Weighted Anderson clusters for the spin-1 Heisenberg chain of edge-sharing pentagons

Each cell n ∈ ℤ has spins aₙ, bₙ and cₙ of length 1 (ħ = 1), and

H = Σₙ [aₙ·bₙ₊₁ − 0.5 (bₙ·cₙ + cₙ·aₙ₊₁) + aₙ·bₙ].

Bound the ground-state energy per cell, e, by sharing each coupling among its copies in a finite cluster, equally and then optimally.

Gaps come from the printed, rounded bounds.

If the translates of K add up to H, then e is at least K's lowest level. All bounds are verified and rounded outwards. On the consecutive sites a₁, b₁, c₁, a₂, b₂ (written a₁…b₂), equal shares give

K = a₁·b₂ − (1/2) (b₁·c₁ + c₁·a₂) + (1/2) (a₁·b₁ + a₂·b₂).

The lowest sectors of K begin at −2 for total spin 0 (6 multiplets), −3.101 for 1 (15), −3.417 for 2 (15) and −3.185 for 3 (10). So e ≥ −3.417.

On a₁…c₂, equal shares give

K = a₁·b₂ − (1/4) (b₁·c₁ + b₂·c₂) − (1/2) c₁·a₂ + (1/2) (a₁·b₁ + a₂·b₂).

The lowest sectors of K begin at −3.327 for total spin 0 (15 multiplets), −3.417 for 1 (36), −3.4182 for 2 (40) and −3.344 for 3 (29). So e ≥ −3.419.

The lowest multiplet has ⟨b₁·c₁⟩ = 0.33 and ⟨b₂·c₂⟩ = 0.79; ⟨a₁·b₁⟩ = −1.28 and ⟨a₂·b₂⟩ = −1.21. To first order, moving part of a positive coupling to a copy with a higher mean, or of a negative coupling to a copy with a lower mean, raises the level. Optimizing and rounding gives

K = a₁·b₂ − 0.4 b₁·c₁ − 0.1 b₂·c₂ − 0.5 c₁·a₂ + 0.5 a₁·b₁ + 0.5 a₂·b₂.

The lowest sectors of K begin at −3.141 for total spin 0, −3.3847 for 1, −3.3852 for 2 and −3.362 for 3. So e ≥ −3.386. This cluster's −3.385 in the table below uses the shares before rounding.

Matrix-product states of bond dimension χ give e ≤ −2.733 (χ = 2), −2.943 (χ = 4), −3.074 (χ = 8), −3.090 (χ = 16), −3.104 (χ = 32) and −3.122 (χ = 48). For 8 of the 10 clusters tried, picked by their results, the table has the lower bound with equal shares, that level's total spin, and the bound with optimized shares. A gap is the distance to −3.122 as a fraction of |e| ≈ 3.122.

cluster | spins | states | equal shares | total spin | gap | optimized | gap | time
a₁…b₂ | 5 | 243 | −3.417 | 2 | 9.4% | −3.417 | 9.4% | 0.02 s
a₁…c₂ | 6 | 729 | −3.419 | 2 | 9.5% | −3.385 | 8.4% | 0.08 s
a₁…a₃ | 7 | 2187 | −3.483 | 2 | 12% | −3.385 | 8.4% | 0.2 s
b₁…b₃ | 7 | 2187 | −3.483 | 2 | 12% | −3.385 | 8.4% | 0.2 s
c₁…c₃ | 7 | 2187 | −3.450 | 1 | 11% | −3.371 | 8.0% | 0.2 s
a₁…b₃ | 8 | 6561 | −3.300 | 3 | 5.7% | −3.253 | 4.2% | 0.4 s
c₁…b₄ | 9 | 19683 | −3.340 | 2 | 7.0% | −3.252 | 4.2% | 2 s
a₁…c₃ | 9 | 19683 | −3.340 | 2 | 7.0% | −3.252 | 4.2% | 2 s

So −3.252 ≤ e ≤ −3.122. The lower bound comes from the row a₁…c₃, whose shares are listed below. On c₁…c₃ optimizing gains 0.079. With the rest kept equal, reweighting bₙ·cₙ and cₙ·aₙ₊₁ alone recovers over 99.9% of the unrounded gain; aₙ·bₙ alone, under 0.1%.

On a₁…c₃, the rounded shares below, listed from left to right, prove e ≥ −3.252. At the optimum, some state of the lowest level gives all copies of a term one mean. The means are uncertified.

term | copies' means at equal shares | new shares | common mean at the optimum | trial state
aₙ·bₙ₊₁ | −1.41, −1.36 | 0.49, 0.51 | −1.402 | −1.310
bₙ·cₙ | 0.45, 0.24, 0.85 | −0.18, −0.3, −0.02 | 0.612 | 0.588
cₙ·aₙ₊₁ | 0.72, 0.81 | −0.3, −0.2 | 0.646 | 0.588
aₙ·bₙ | −1.42, −1.12, −1.40 | 0.21, 0.57, 0.22 | −1.221 | −1.225

With coupling J on aₙ·bₙ₊₁ and aₙ·bₙ, the cluster a₁…c₂ has these rounded best shares. The upper bounds use χ ≤ 16.

J | equal-share bound | shares of bₙ·cₙ | aₙ·bₙ | e ≥ | e ≤
0.25 | −1.497 | −0.325, −0.175 | 0.135, 0.115 | −1.490 | −1.401
0.5 | −2.092 | −0.4, −0.1 | 0.25, 0.25 | −2.072 | −1.904
1.5 | −4.825 | −0.4, −0.1 | 0.7, 0.8 | −4.767 | −4.397
2 | −6.264 | −0.4, −0.1 | 1, 1 | −6.167 | −5.751